Building a superpotential for the Yukawa (Debye–Hückel) potential in two dimensions, one function at a time

In the continuum in two dimensions, H = −½∇² + V(r) in atomic units, with V(r) = −e^(−0.2r)/r. Bound the lowest level E with m = 0 by factorizing H. Errors are relative to the binding energy.

Bounds are rounded outwards (lower ones down, upper ones up). Errors come from the printed numbers, unless stated otherwise.

For m = 0 and any φ(r), let A = d/dr − 1/(2r) + φ. On reduced radial functions H = ½A†A + L, where L = V + ½(φ′ + φ/r − φ²), so E ≥ inf L (Barta), as A†A ≥ 0. If the solution of Au = 0 has a finite norm and energy, it gives the upper bound ⟨L⟩. Maximizing inf L is a convex problem. Of 27 candidate terms, each step adds the one that does best and can be rounded and proved in interval arithmetic, with near ties going to the shorter formula. A few of the others, picked by rank, are compared with it, using unrounded and uncertified optima. The tables give each step's bounds, L at a few radii, and the time to round and prove the lower bound. Errors are measured from the middle of the node count's interval.

1. Alone, a constant leaves an error of 11%. Using 1/(2 + r) instead would make it 2.3 times as large, and using e^(−0.5r) instead would make it 2.6 times as large. With φ = 2, L = 1/r − 2 − e^(−0.2r)/r ≥ −2, tightest at r = ∞. Here u = √r exp(−2r).
2. Adding 1/(2 + r) removes 92% of the error. That gain would be 99% as large with e^(−0.5r), under 1% with r/(4 + r²) and under 1% with 1/r. With φ = 1.91 + 0.2/(2 + r), L = 0.955/r − 1.82405 − e^(−0.2r)/r + 0.1/(r(2 + r)) − 0.382/(2 + r) − 0.12/(2 + r)² ≥ −1.825, tightest at r ≈ 0.24 and ∞. Here u = √r (2 + r)^(−0.2) exp(−1.91r).
3. Adding r e^(−0.5r) removes 98% of the error. That gain would be 90% as large with r/(4 + r²), 76% with r/√(0.25 + r²) and under 1% with 1/√r. With φ = 1.902 + 0.1964/(2 + r) + 0.03793r e^(−0.5r), L = 0.951/r − 1.808802 − e^(−0.2r)/r + 0.0982/(r(2 + r)) − 0.3735528/(2 + r) + 0.03793e^(−0.5r) − 0.08162536r e^(−0.5r) − 0.11748648/(2 + r)² − 0.007449452r e^(−0.5r)/(2 + r) − 0.00071934245r²e^(−r) ≥ −1.80978, tightest at r ≈ 0.14 and 0.79.
4. Adding r e^(−5r) removes 41% of the error. That gain would be 92% as large with r/√(0.04 + r²). With φ = 1.902 + 0.196/(2 + r) + 0.038r e^(−0.5r) + 0.0017r e^(−5r), φ′ = −0.196/(2 + r)² + 0.019(2 − r)e^(−0.5r) + 0.0017(1 − 5r)e^(−5r) and L ≥ −1.80968, tightest at r ≈ 0.19 and 0.73.

A validated node count gives −1.80953888 < E < −1.80953887.
step | lower | error | upper | error | L(0.03) | L(0.17) | L(0.42) | L(0.85) | L(2) | time
1 | −2 | 11% | −1.809523 | 0.00088% | −1.80 | −1.80 | −1.81 | −1.82 | −1.84 | 3 ms
2 | −1.825 | 0.85% | −1.809504 | 0.0019% | −1.700 | −1.823 | −1.819 | −1.801 | −1.772 | 20 ms
3 | −1.80978 | 0.013% | −1.80953870 | 9.7×10⁻⁶% | −1.80794 | −1.80976 | −1.80962 | −1.80976 | −1.80478 | 60 ms
4 | −1.80968 | 0.0078% | −1.80953869 | 0.000010% | −1.80945 | −1.80968 | −1.80963 | −1.80965 | −1.80468 | 80 ms

Refitting without one term multiplies the final unrounded error by 110 (a constant), 1400 (1/(2 + r)), 110 (r e^(−0.5r)) and 1.7 (r e^(−5r)).